Bounds on the spin states of a tetrahedral d⁵ complex

The cluster has eight orbitals and 11 electrons, with model parameters in eV:
- ion A: orbitals xz, yz, xy, z² and x²−y² at ε = −29.6, with xz, yz and xy raised by 0.5; U = 8, J = 0.8
- ligand L: orbitals xz, yz and xy at ε = 0; no interaction
Each atom has Σ εᵢnᵢ + U Σ nᵢ↑nᵢ↓, plus Kanamori's (U − 5J/2)nᵢnⱼ − 2J Sᵢ·Sⱼ + J(c†ᵢ↑c†ᵢ↓cⱼ↓cⱼ↑ + h.c.) for each pair of its orbitals. The hopping −t Σσ (c†ᵢσ cⱼσ + h.c.) has t = 1.5 for A(xz)–L(xz), A(yz)–L(yz) and A(xy)–L(xy). Ligand orbitals are named after the d orbitals whose symmetry they share.

E(S) is this finite model's lowest energy with total spin S, measured from −90.5 eV, the rounded minimum without hopping. Which spin is lowest, and how much of the Hilbert space does a proof need?

Bounds are rounded outwards (lower ones down, upper ones up, after a tiny safety margin that can shift even round values). Unless stated otherwise, differences and percentages come from the printed numbers, and those marked ≤ are rounded up.

Write n(s) for an atom with n electrons and spin s. The atomic multiplets used below are
- A: 5(5/2) at −90.5; 5(3/2) at −86.643 and −84.757; 5(1/2) at −84.453, −82.5 and −82.252; 6(2) at −86.5 and −86; 6(1) at −83.546, −83.3, −82.736 and −80.654; 6(0) at −81.946; 7(3/2) at −76.4
- L: 0 for any filling

Sort the states of spin S into classes by the multiplet on each atom. If a state's parts have lengths xₖ, then ⟨H⟩ ≥ Σ fₖxₖ² − 2Σ τₖₗxₖxₗ, where fₖ is class k's atomic energy and τₖₗ, for l < k, is the norm of the hopping between two classes. So this comparison matrix's lowest eigenvalue bounds E(S) from below. H also conserves the parity of the electron count in each of {A(xz), L(xz)}, {A(yz), L(yz)}, {A(xy), L(xy)}, A(z²) and A(x²−y²), so each parity sector can have its own matrix, and E(S) is at least the least of their bounds. Numerically a lowest state lies in (odd, even, even, even, even) for S = 1/2, (odd, odd, even, odd, even) for S = 3/2 and (odd, odd, odd, odd, odd) for S = 5/2. There the matrix has 33 classes for S = 1/2, 15 classes for S = 3/2 and four classes for S = 5/2, of which the table lists the main ones.

class | A L | f | τ to earlier rows, S = 1/2 | τ to earlier rows, S = 3/2 | τ to earlier rows, S = 5/2 | x² at the bound, S = 5/2 | true weight
1 | 5(5/2) 6(0) | 0 | no such state | no such state | – | 0.796 | 0.796
2 | 5(3/2) 6(0) | 3.857 | no such state | – | no such state | – | –
3 | 6(2) 5(1/2) | 4 | no such state | 1.47 to 2 | no such state | – | –
4 | 6(2) 5(1/2) | 4.5 | no such state | no such state | 2.60 to 1 | 0.197 | 0.197
5 | 5(3/2) 6(0) | 5.743 | no such state | 0.813 to 3 | no such state | – | –
6 | 5(1/2) 6(0) | 6.047 | – | no such state | no such state | – | –
7 | 6(1) 5(1/2) | 6.954 | 2.33 to 6 | no such state | no such state | – | –
8 | 6(1) 5(1/2) | 7.2 | no such state | 1.74 to 2, 0.962 to 5 | no such state | – | –
9 | 6(1) 5(1/2) | 7.764 | no such state | 1.66 to 2, 0.717 to 5 | no such state | – | –
10 | 5(1/2) 6(0) | 8 | 0.798 to 7 | no such state | no such state | – | –
11 | 5(1/2) 6(0) | 8.248 | 0.823 to 7 | no such state | no such state | – | –
12 | 6(0) 5(1/2) | 8.554 | 1.74 to 6, 0.798 to 10, 0.613 to 11 | no such state | no such state | – | –
13 | 6(1) 5(1/2) | 9.846 | 0.118 to 6, 1.65 to 10, 1.16 to 11 | no such state | no such state | – | –
14 | 7(3/2) 4(0) | 14.1 | no such state | 2.37 to 3, 1.50 to 8, 0.958 to 9 | no such state | – | –
the rest | … | … | … | … | … | 0.007 | 0.007

With their entries unrounded, the whole matrices' lowest eigenvalues are at least 2.2038, 1.0270 and −1.2933. Next, keep all states below a cut in f. Alone they give an upper bound. Keeping their coupling to the rest, whose own block is replaced by floors from its comparison matrix, gives a lower bound. For S = 5/2 the cuts keep 1, 16, 16 and 46 of 56 states. The last row is a verified diagonalization, and the others took 3.1 s in all.

method | E(1/2) | E(3/2) | E(5/2)
classes by charge alone | ≥ 2.271 | ≥ 0.364 | ≥ −1.407
classes by multiplet | ≥ 1.907 | ≥ 0.588 | ≥ −1.294
classes by multiplet and parity | ≥ 2.203 | ≥ 1.027 | ≥ −1.294
cut at 1 eV | ≥ 2.203 | ≥ 1.027 | [−1.294, 0.001]
cut at 6 eV | ≥ 2.203 | [1.027, 2.364] | [−1.294, −1.186]
cut at 10 eV | [2.203, 3.551] | [1.086, 1.762] | [−1.294, −1.186]
cut at 16 eV | [2.857, 3.366] | [1.315, 1.400] | [−1.294, −1.291]
all states | [2.9006, 2.9007] | [1.3282, 1.3283] | [−1.2933, −1.2932]

For S = 5/2 the multiplet bound in the sector shown is tight to 10⁻⁶ eV before rounding. Finer classes needn't help: for S = 1/2, splitting the charge classes by multiplet lowers the bound. The ground state is a sextet, and the quartet is 2621.4 to 2621.6 meV higher. Given its upper bound, the rows down to classes by charge alone already exclude the other spins shown.

With every hopping scaled, the bound by multiplet and parity and a numerical eigenvector give these brackets.

factor | E(1/2) | E(3/2) | E(5/2) | width/|E(5/2)|
0.25 | [5.654, 5.670] | [3.4629, 3.4699] | [−0.09264, −0.09263] | ≤0.02%
0.5 | [4.780, 4.900] | [2.822, 2.874] | [−0.35848, −0.35847] | ≤0.01%
1.5 | [−1.016, 0.532] | [−1.272, −0.547] | [−2.58534, −2.58533] | ≤0.01%
2 | [−4.584, −2.085] | [−3.893, −2.646] | [−4.09811, −4.09810] | ≤0.01%